Second-order bounds on the C7–O8 spin correlation in tropone

Tropone, C₇H₆O, is the planar ring C(O)–CH–CH–CH–CH–CH–CH, numbered 1 to 7 in that order, with O8 on C1. The ring atoms lie on a circle in the yz plane, with z pointing from its centre to C1 and numbers increasing from +z towards +y, and outside bonds are radial. Its bonds, and their symmetric copies, are C1–C2 = 1.47, C2–C3 = 1.37, C3–C4 = 1.43, C4–C5 = 1.37, C1–O8 = 1.24 and C–H = 1.09 Å. Ĥ is the Coulomb Hamiltonian of 8 π electrons (48 more are frozen) in 8 orbitals: π₁² π₂² π₃² π₄² of Hartree–Fock (RHF) in cc-pVDZ, and the 4 virtual π combinations closest to the STO-3G space. Its rounded integrals define a finite-basis problem, not the continuum one. Energies are in Eh, with totals counted from E(RHF) = −343.411 Eh. The Fock levels are π₁ −0.544 (31% on C1), π₂ −0.470 (24% each on C4 and C5), π₃ −0.402 (27% each on C3 and C6), π₄ −0.313, π₅ 0.132 (23% each on C2 and C7), π₆ 0.164 (27% on C1), π₇ 0.397 (26% each on C4 and C5) and π₈ 0.412 (34% on C1). Percentages are uncertified weights of orbitals on atoms and, below, of vectors in excitations i → a of the RHF determinant (only the largest are listed).

ψ is the lowest of 900 ¹A₁ states (in C₂v), and A is the C7–O8 spin correlation, the scalar product of the π spins on the two atoms, averaged over its C₂v images. Operators are projected on these states. Atomic orbitals are the valence STO-3G functions, projected on the active orbitals and Löwdin-orthogonalized. Enclose ⟨A⟩ in ψ with a width quadratic in the error of the trial states φ: configuration interaction truncated by excitation rank. A sharp floor under the second level may be used. Bounds are rounded outwards. Widths are taken from the printed bounds; other table entries, intermediate steps and diagnostics use unrounded values.

As exceptions, shares of the width and ratios quoted in the text come from the printed numbers. The bound s on the sine of φ's angle to ψ is rounded up.

On the ¹A₁ states, verified factorizations give A₋ = −0.5 ≤ A ≤ A₊ = 0.25. The second ¹A₁ level (36% π₄ → π₆), rounded down, is β = 0.149. A verified Cholesky factorization of Ĥ − β plus a rank-one term proves that only ψ lies below it (this step needs the whole matrix, and is not timed below). Let E and a be the means in φ, r = (Ĥ − E)φ, σ = ‖r‖ and f = (A − a)φ. By Temple and Eckart, the sine of φ's angle to ψ is at most s = σ/√(σ² + (β − E)²).

For x ⊥ φ, subtracting [Ĥ, |x⟩⟨φ| − |φ⟩⟨x|] from A leaves ⟨A⟩ unchanged since ψ is an eigenstate (the hypervirial theorem). In φ, the mean becomes a′ = a − 2⟨r, x⟩ and the spread ρ = ‖f − Kx‖, where K is Ĥ − E projected off φ. Splitting ψ along and across φ then puts ⟨A⟩ between a′ ∓ 2sρ + s²(A∓ − a′ ∓ 2σ‖x‖), and solving Kx ≈ f removes the term linear in s.

CISDTQ5 has E = −0.1003 and σ = 0.02262, so s = 0.02262/√(0.02262² + 0.2493²) ≈ 0.0904. It has a = 0.01413, ‖f‖ = 0.1756 and ⟨r, f⟩ = −4.41×10⁻⁵. On f, K has mean 0.54830 and root mean square 0.59673, so the best multiple is x = (0.54830/0.59673²) f = 1.54 f, with ρ = 0.1756×√(1 − (0.54830/0.59673)²) ≈ 0.0693. With x minimizing ρ among m vectors f, Kf, …:
m | ms | ρ | ‖x‖ | a′ | 2sρ | lower | upper
0 | – | 0.176 | 0 | 0.01413 | 0.0317 | −0.022 | 0.048
1 | 15 | 0.0693 | 0.270 | 0.01426 | 0.0125 | −0.003 | 0.029
2 | 27 | 0.0287 | 0.360 | 0.01424 | 0.00518 | 0.004 | 0.022
4 | 43 | 0.00987 | 0.389 | 0.01427 | 0.00178 | 0.0081 | 0.0182
8 | 68 | 0.00169 | 0.396 | 0.01428 | 0.000305 | 0.0096 | 0.0167
16 | 97 | 1.98×10⁻⁵ | 0.397 | 0.01428 | 3.58×10⁻⁶ | 0.0099 | 0.0164

At m = 8 the bounds are 0.01428 − 0.000305 − 0.00817×(0.5143 + 0.018) and 0.01428 + 0.000305 + 0.00817×(0.2357 + 0.018). The two terms in ρ are then 8.6% of the width, against 91% at m = 0. The last x is 11% π₁ π₃ → π₅ π₆, 10% π₃ π₄ → π₅ π₆ and 8.7% π₂ π₃ → π₅ π₆, and its largest contributions to a′ − a are 5.3×10⁻⁵ (π₂² π₃² π₄² → π₅² π₆² π₇²), 1.9×10⁻⁵ (π₁ π₂² π₃ π₄² → π₅² π₆² π₇ π₈) and 1.5×10⁻⁵ (π₁ π₂² π₃ π₄² → π₅ π₆² π₇² π₈).

Diagonalization gives 0.01428, from which these errors are counted. Each row uses the first m within 15% of its best width (before clipping to A's range), and the last column divides its width by 0.0197, the distance from RHF's −0.0054 to the uncertified true 0.0143 (A₋ or A₊ marks a bound no better than that):
φ | dimension | σ | s | error of a | of the last a′ | width at m = 0 | m used | lower | upper | relative width
RHF | 1 | 0.276 | 0.881 | −0.020 | 0.0040 | 0.75 | 1 | A₋ | A₊ | 38
CISD | 81 | 0.110 | 0.416 | −0.0047 | −0.00030 | 0.42 | 4 | −0.10 | 0.08 | 9.1
CISDT | 289 | 0.106 | 0.401 | −0.0039 | −0.00022 | 0.40 | 4 | −0.10 | 0.08 | 9.1
CISDTQ | 611 | 0.0261 | 0.104 | −0.00021 | −3.7×10⁻⁶ | 0.082 | 8 | 0.0081 | 0.0174 | 0.47
CISDTQ5 | 819 | 0.0226 | 0.0904 | −0.00016 | −2.2×10⁻⁶ | 0.070 | 8 | 0.0096 | 0.0167 | 0.36
CISDTQ56 | 891 | 0.00297 | 0.0119 | −1.4×10⁻⁶ | 2.5×10⁻⁸ | 0.0086 | 16 | 0.01421 | 0.01432 | 0.0056

From CISD to CISDTQ56, s falls 35-fold, the plain width 49-fold and the corrected one 1600-fold. The RHF value, −0.005426, is first excluded by CISDTQ, and CISDTQ56 proves that correlation in this space raises ⟨A⟩ by 0.01963 to 0.01975. ⟨A⟩ is positive, as CISDTQ is the first to prove; RHF has it wrong.